Sobolev-type inequalities for a quadratic-plus-octic potential in four dimensions

(a) A particle in four dimensions has H = −∇² + V with V = r⁸/2 + 4r² (ħ²/2m = 1). E₀ is its lowest energy. Bound E₀ from below by integrals over the classically allowed region.
(b) As in (a), with V = 4r⁸ + 4r².

Bounds are rounded outwards (lower ones down, upper ones up), and integrals are rounded up. Gaps and percentages come from the rounded numbers as printed.

(a) The ground state has no node, so work among radial states. Here ∇²ψ = ψ″ + 3ψ′/r, with weight r³.

On the line, a well −v binds with energy at most κ², where κ^(2p − 1) = Cₚ∫vᵖ, C₁ = 1/2, C₂ = 3/16 and C₃ = 5/36 (Keller's sharp form of Sobolev's inequality). In the variable ln r, H ≥ μ says that the well r²(μ − V) binds with κ ≤ 1. V increases, so for μ = V(R) it is enough that Cₚ∫r^(2p − 1)(μ − V)ᵖ dr over (0, R) is at most 1.

With r = Rs, μ − V = a(1 − s⁸) + b(1 − s²), where a = R⁸/2 and b = 4R². Let Iₚ = ∫r^(2p − 1)(μ − V)ᵖ over (0, R).

I₁ = R²(2a/5 + b/4) = R¹⁰/5 + R⁴. At R = 1.1, with each term rounded up, that is at most 0.519 + 1.465 = 1.984, within the allowed 2, so E₀ ≥ (1/2)·1.1⁸ + 4·1.1² > 5.91.

I₂ = R⁴(2a²/15 + ab/7 + b²/24) = R²⁰/30 + 2R¹⁴/7 + 2R⁸/3. At R = 1.15, with each term rounded up, that is at most 0.546 + 2.022 + 2.04 = 4.608, within the allowed 16/3, so E₀ ≥ (1/2)·1.15⁸ + 4·1.15² > 6.81.

I₃ = R⁶(64a³/1155 + 51a²b/616 + 37ab²/840 + b³/120) = 8R³⁰/1155 + 51R²⁴/616 + 37R¹⁸/105 + 8R¹²/15. At R = 1.12, with each term rounded up, that is at most 0.208 + 1.257 + 2.71 + 2.078 = 6.253, within the allowed 36/5, so E₀ ≥ (1/2)·1.12⁸ + 4·1.12² > 6.25.

Upper bound. The mean energy of any trial state is at least E₀. The state ψ = e^(−ar²/2) has ⟨rⁿ⁺²⟩/⟨rⁿ⟩ = (n + 4)/(2a), and kinetic energy 2a. So ⟨H⟩ = 2a + 60/a⁴ + 8/a, which has a minimum near a = 2.95, and a = 3 gives E₀ ≤ 6 + 20/27 + 8/3 = 254/27 < 9.41.

A more flexible state does better. Take ψ = (1 + r²)φ with φ = e^(−2r²), so that ψ′/φ = −4r³ − 2r. Averaging over the normalized φ², ⟨rⁿ⁺²⟩/⟨rⁿ⟩ = (n + 4)/8, so ⟨r²⟩ = 1/2, ⟨r⁴⟩ = 3/8, ⟨r⁶⟩ = 3/8, ⟨r⁸⟩ = 15/32, ⟨r¹⁰⟩ = 45/64 and ⟨r¹²⟩ = 315/256. Then
  norm = ⟨r⁴ + 2r² + 1⟩ = 3/8 + 1 + 1 = 19/8
  kinetic = ⟨16r⁶ + 16r⁴ + 4r²⟩ = 6 + 6 + 2 = 14
  potential = ⟨r¹²/2 + r¹⁰ + r⁸/2 + 4r⁶ + 8r⁴ + 4r²⟩ = 315/512 + 45/64 + 15/64 + 3/2 + 3 + 2 = 4123/512
and E₀ ≤ (14 + 4123/512)/(19/8) = 11291/1216 < 9.29.

So 6.81 ≤ E₀ ≤ 9.29, a gap of 27% of the zero-point energy. Numerically (uncertified) E₀ ≈ 9.231. On the same scale the lower bounds 5.91, 6.81 and 6.25 miss it by 36%, 26% and 32%, and the upper bounds 9.41 and 9.29 by 1.9% and 0.64%.

(b) With r = Rs, μ − V = a(1 − s⁸) + b(1 − s²), where a = 4R⁸ and b = 4R².

I₁ = R²(2a/5 + b/4) = 8R¹⁰/5 + R⁴. At R = 0.95, with each term rounded up, that is at most 0.958 + 0.815 = 1.773, within the allowed 2, so E₀ ≥ 4·0.95⁸ + 4·0.95² > 6.26.

I₂ = R⁴(2a²/15 + ab/7 + b²/24) = 32R²⁰/15 + 16R¹⁴/7 + 2R⁸/3. At R = 1, with each term rounded up, that is at most 2.134 + 2.286 + 0.667 = 5.087, within the allowed 16/3, so E₀ ≥ 4 + 4 = 8.

I₃ = R⁶(64a³/1155 + 51a²b/616 + 37ab²/840 + b³/120) = 4096R³⁰/1155 + 408R²⁴/77 + 296R¹⁸/105 + 8R¹²/15. At R = 0.97, with each term rounded up, that is at most 1.423 + 2.551 + 1.63 + 0.371 = 5.975, within the allowed 36/5, so E₀ ≥ 4·0.97⁸ + 4·0.97² > 6.89.

Upper bound. The state ψ = e^(−ar²/2) has ⟨rⁿ⁺²⟩/⟨rⁿ⟩ = (n + 4)/(2a), and kinetic energy 2a. So ⟨H⟩ = 2a + 480/a⁴ + 8/a, which has a minimum near a = 4.16, and a = 4 gives E₀ ≤ 8 + 15/8 + 2 = 95/8 < 11.88.

A more flexible state does better. Take ψ = (1 + 3r²)φ with φ = e^(−3r²), so that ψ′/φ = −18r³. Averaging over the normalized φ², ⟨rⁿ⁺²⟩/⟨rⁿ⟩ = (n + 4)/12, so ⟨r²⟩ = 1/3, ⟨r⁴⟩ = 1/6, ⟨r⁶⟩ = 1/9, ⟨r⁸⟩ = 5/54, ⟨r¹⁰⟩ = 5/54 and ⟨r¹²⟩ = 35/324. Then
  norm = ⟨9r⁴ + 6r² + 1⟩ = 3/2 + 2 + 1 = 9/2
  kinetic = ⟨324r⁶⟩ = 36
  potential = ⟨36r¹² + 24r¹⁰ + 4r⁸ + 36r⁶ + 24r⁴ + 4r²⟩ = 35/9 + 20/9 + 10/27 + 4 + 4 + 4/3 = 427/27
and E₀ ≤ (36 + 427/27)/(9/2) = 2798/243 < 11.52.

So 8.00 ≤ E₀ ≤ 11.52, a gap of 31% of the zero-point energy. Numerically (uncertified) E₀ ≈ 11.397. On the same scale the lower bounds 6.26, 8.00 and 6.89 miss it by 45%, 30% and 40%, and the upper bounds 11.88 and 11.52 by 4.2% and 1.1%.